Building the Kantorovich potential of four electrons on 13 sites of a diamond lattice

A finite lattice model has four electrons, at most one per site. With coordinates in units of 1/√3, the sites are A (0,3,0), B (4,3,0), C (3,0,1), D (1,2,1), E (5,2,1), F (3,4,1), G (4,1,2), H (2,3,2), J (1,0,3), K (3,2,3), L (1,4,3), M (2,1,4), P (3,0,5). The Coulomb pair energy 60/r is rounded to w = 60, 37, 31, 26, 24, 21, 20, 18, 18, 16 at squared distances r² = 1, 8/3, 11/3, 16/3, 19/3, 8, 9, 32/3, 35/3, 43/3. The mean occupations are ρ = A 0.4, B 0.5, C 0.1, D 0.2, E 0.4, F 0.5, G 0.1, H 0.2, J 0.4, K 0.1, L 0.2, M 0.4, P 0.5. A plan is a mixture of configurations (lists of occupied sites) with these means, and V is the least mean repulsion of any plan. No quantum state with these occupations has less.

The pair energies are
   B  C  D  E  F  G  H  J  K  L  M  P
A 26 24 60 20 31 21 37 24 24 31 21 16
B    31 31 60 60 37 37 20 31 24 21 18
C       37 37 26 60 31 37 37 21 31 26
D          26 37 31 60 37 37 37 31 21
E             37 60 31 21 37 21 24 21
F                31 60 21 37 37 24 18
G                   37 31 60 24 37 31
H                      31 60 60 37 24
J                         37 26 60 37
K                            37 60 37
L                               31 21
M                                  60

Given any potential u on the sites, call a configuration's repulsion minus its sum of u its net energy. If c is the lowest of the 715 net energies, averaging gives V ≥ c + Σ u_i ρ_i. Start from the potential of ρ less the one unit of charge nearest the site (its own first), rounded: u = A 69, B 88, C 85, D 93, E 78, F 90, G 92, H 104, J 79, K 103, L 78, M 91, P 67. The lowest is BCLM, with c = 159 − 88 − 85 − 78 − 91 = −183, so V ≥ −183 + 332.3 = 149.3.

If every lowest configuration has at most k electrons in a set S, but ρ(S) > k, raising u on S by δ gains δ(ρ(S) − k), until a fuller configuration ties. Each step scans many sets for an S with a large gain. It lists the configurations that are lowest, then one that ties with them soonest and its present net energy.
1. S = EFJP has ρ = 1.8 but gets none from BCLM. ACFM has 1 there, at 157 − 69 − 85 − 90 − 91 = −178, so δ = 5. Now u = (69, 88, 85, 93, 83, 95, 92, 104, 84, 103, 78, 91, 72), c = −183, V ≥ 158.3.
2. S = AEHJLMP has ρ = 2.5 but gets at most 2 from ACFM, BCLM, DEFM, DEFP, DFGP. AEFM has 3 there, at 157 − 69 − 83 − 95 − 91 = −181, so δ = 2. Now u = (71, 88, 85, 93, 85, 95, 92, 106, 86, 103, 80, 93, 74), c = −187, V ≥ 159.3.
3. S = ABDFJLMP has ρ = 3.1 but gets at most 3 from ACFM, AEFM, AEHP, BCLM, BHJP, DEFM, DEFP. BDLP has 4 there, at 152 − 88 − 93 − 80 − 74 = −183, so δ = 4. Now u = (75, 92, 85, 97, 85, 99, 92, 106, 90, 103, 84, 97, 78), c = −199, V ≥ 159.7.
4. S = FGJKL has ρ = 1.3 but gets 1 from ACFM, AEFM, BCLM, BDLP, BHJP, DEFM, DEFP. ABJK has 2 there, at 162 − 75 − 92 − 90 − 103 = −198, so δ = 1. Now u = (75, 92, 85, 97, 85, 100, 93, 106, 91, 104, 85, 97, 78), c = −200, V ≥ 160.

The lowest configurations can now be mixed into ρ, and such a plan attains the bound:
probability | configuration | repulsion | sum of u
0.2 | AEFM | 20 + 31 + 21 + 37 + 24 + 24 = 157 | 357
0.2 | BHJP | 37 + 20 + 18 + 31 + 24 + 37 = 167 | 367
0.2 | DEFP | 26 + 37 + 21 + 37 + 21 + 18 = 160 | 360
0.1 | ABJK | 26 + 24 + 24 + 20 + 31 + 37 = 162 | 362
0.1 | AFGM | 31 + 21 + 21 + 31 + 24 + 37 = 165 | 365
0.1 | BCLM | 31 + 24 + 21 + 21 + 31 + 31 = 159 | 359
0.1 | BJLP | 20 + 24 + 18 + 26 + 37 + 21 = 146 | 346
Hence V = 0.2·157 + 0.2·167 + 0.2·160 + 0.1·162 + 0.1·165 + 0.1·159 + 0.1·146 = 160, which is 73.06 below the mean field, Σ_{i<j} w_ij ρ_i ρ_j = 233.06. Relative to that 73.06, the gap was 15% initially, 2.3% after step 1, 0.96% after step 2 and 0.41% after step 3.

Since c doesn't depend on ρ, the same u is a tangent bound for every other density:
charge moved | tangent bound | exact | an optimal plan
0.1 from F to L | 160 − 0.1·15 = 158.5 | 158.7 | 0.2 AEFM + 0.2 BHJP + 0.1 ABJK + 0.1 AFGM + 0.1 BCLM + 0.1 BJLP + 0.1 DEFP + 0.1 DELP
0.2 from P to G | 160 + 0.2·15 = 163 | 163.8 | 0.2 AEFM + 0.2 BGJL + 0.1 ABJK + 0.1 AFGM + 0.1 BCHP + 0.1 BHJP + 0.1 DEFM + 0.1 DEFP
0.4 from P to D | 160 + 0.4·19 = 167.6 | 172 | 0.4 DEFM + 0.2 ABHJ + 0.1 ABJK + 0.1 AFGJ + 0.1 BCDL + 0.1 BDLP
0.5 from P to K | 160 + 0.5·26 = 173 | 181 | 0.2 BJKL + 0.2 DEFM + 0.1 ABHM + 0.1 ABJK + 0.1 ACFK + 0.1 AEFK + 0.1 BGHM + 0.1 EFJK